Temple and Lehmann bounds for the Yukawa (Debye–Hückel) potential in two dimensions, |m| = 1

In the continuum in two dimensions, H = −½∇² + V(r) in atomic units, with V(r) = −e^(−0.01r)/r. Bound the lowest level E with |m| = 1, using N-term polynomials in r times r^(3/2) e^(−0.7r) or in r² times r^(3/2) e^(−0.1r²) as reduced radial functions. Errors are relative to the binding energy.

Bounds are rounded outwards (lower ones down, upper ones up). Errors and the gap come from the printed numbers; errors marked "under" are worst cases, rounded up.

Temple's bound, E ≥ ⟨H⟩ − σ²/(ρ − ⟨H⟩) with σ² = ⟨H²⟩ − ⟨H⟩², follows from (H − E)(H − ρ) ≥ 0. It needs a ρ above ⟨H⟩ and no higher than the rest of this sector's spectrum. Interval arithmetic shows V ≥ −1/r. That Coulomb potential, a constant plus ½[−b/r] with b = 2, adds ½[−b²/(2n + 3)²] to that constant for n nodes. It therefore has its second level at ½[−(2/5)²] ≈ −0.0800, so take ρ = −0.08. For reference, node counting gives −0.212370399 < E < −0.212370397. The tables give the N-term Ritz upper bound, that state's variance and Temple bound, and Lehmann's lower bound. Brackets give errors from the middle of the node count's interval.

For u = r^(3/2) e^(−0.7r), Hu/u = 1.05/r − 0.245 − e^(−0.01r)/r. ⟨1/r⟩ = 7/15 ≈ 0.4666667 and ⟨e^(−0.01r)/r⟩ = 3841600/8409663 ≈ 0.4568078, so ⟨H⟩ ≈ −0.2118078. The square is 1.1025/r² − 0.5145/r + 0.060025 − 2.1e^(−0.01r)/r² + 0.49e^(−0.01r)/r + e^(−0.02r)/r², so ⟨H²⟩ ≈ 0.36015000 − 0.24010000 + 0.06002500 − 0.67630401 + 0.22383584 + 0.31752959 ≈ 0.04513642 and σ² ≈ 0.0002739. Temple subtracts 0.0002739/0.1318 ≈ 0.002078.
With u normalized and ru added, the matrices of 1, H and H² are S ≈ [[1, 2.85714], [2.85714, 10.2041]], H ≈ [[−0.211808, −0.621932], [−0.621932, −1.75725]] and G ≈ [[0.0451364, 0.127484], [0.127484, 0.509558]]. From the unrounded entries, Ritz's equation is λ² + 0.178684614λ − 0.00715350290 ≈ 0. Lehmann's bound, the best Temple bound in the span, is the root below ρ of det(G − ρH − λ(H − ρS)), here λ² − 0.456176392λ − 0.141980773 ≈ 0.
N | Ritz | its σ² | its Temple bound | Lehmann
1 | −0.21180 (0.27%) | 0.000274 | −0.2139 (0.72%) | −0.2139 (0.72%)
2 | −0.2123689 (0.00071%) | 1.354×10⁻⁶ | −0.2123792 (0.0041%) | −0.2123718 (0.00066%)
3 | −0.2123703953 (under 2×10⁻⁶%) | 3.80×10⁻⁹ | −0.212370425 (0.000013%) | −0.2123704010 (under 2×10⁻⁶%)
At N = 3, the Ritz state's innermost 1% of probability carries 69% of σ², and its outermost 1% carries 7%.

For u = r^(3/2) e^(−0.1r²), Hu/u = 0.4 − 0.02r² − e^(−0.01r)/r. ⟨r²⟩ = 10 and ⟨e^(−0.01r)/r⟩ ≈ 0.386480, so ⟨H⟩ ≈ −0.186480. The square is 0.16 − 0.016r² + 0.0004r⁴ − 0.8e^(−0.01r)/r + 0.04r e^(−0.01r) + e^(−0.02r)/r², so ⟨H²⟩ ≈ 0.1600000 − 0.1600000 + 0.0600000 − 0.3091838 + 0.1149731 + 0.1922694 ≈ 0.058059 and σ² ≈ 0.023284. Temple subtracts 0.023284/0.10648 ≈ 0.2187.
Adding r²u gives S ≈ [[1, 10], [10, 150]], H ≈ [[−0.18648, −1.87433], [−1.87433, −15.6882]] and G ≈ [[0.0580588, 0.466755], [0.466755, 6.01762]]. From the unrounded entries, Ritz's equation is λ² + 0.123472λ − 0.0117515 ≈ 0. Lehmann's is λ² + 0.0190222λ − 0.138013 ≈ 0.
N | Ritz | its σ² | its Temple bound | Lehmann
1 | −0.186 (12%) | 0.0233 | −0.406 (91%) | −0.406 (91%)
2 | −0.186 (12%) | 0.0231 | −0.404 (90%) | −0.382 (80%)
3 | −0.2025 (4.6%) | 0.0188 | −0.356 (68%) | −0.304 (43%)
4 | −0.2031 (4.4%) | 0.01919 | −0.359 (69%) | −0.300 (41%)
6 | −0.2073 (2.4%) | 0.0171 | −0.342 (61%) | −0.274 (29%)
8 | −0.2091 (1.5%) | 0.0154 | −0.329 (55%) | −0.261 (23%)
At N = 8 (1.3 s), the Ritz state's innermost 1% of probability carries 75% of σ², and its outermost 1% carries 2%.

With ρ = −0.08, the tables give at best −0.2123704010 ≤ E ≤ −0.2123703953, a gap of 2.7×10⁻⁶%.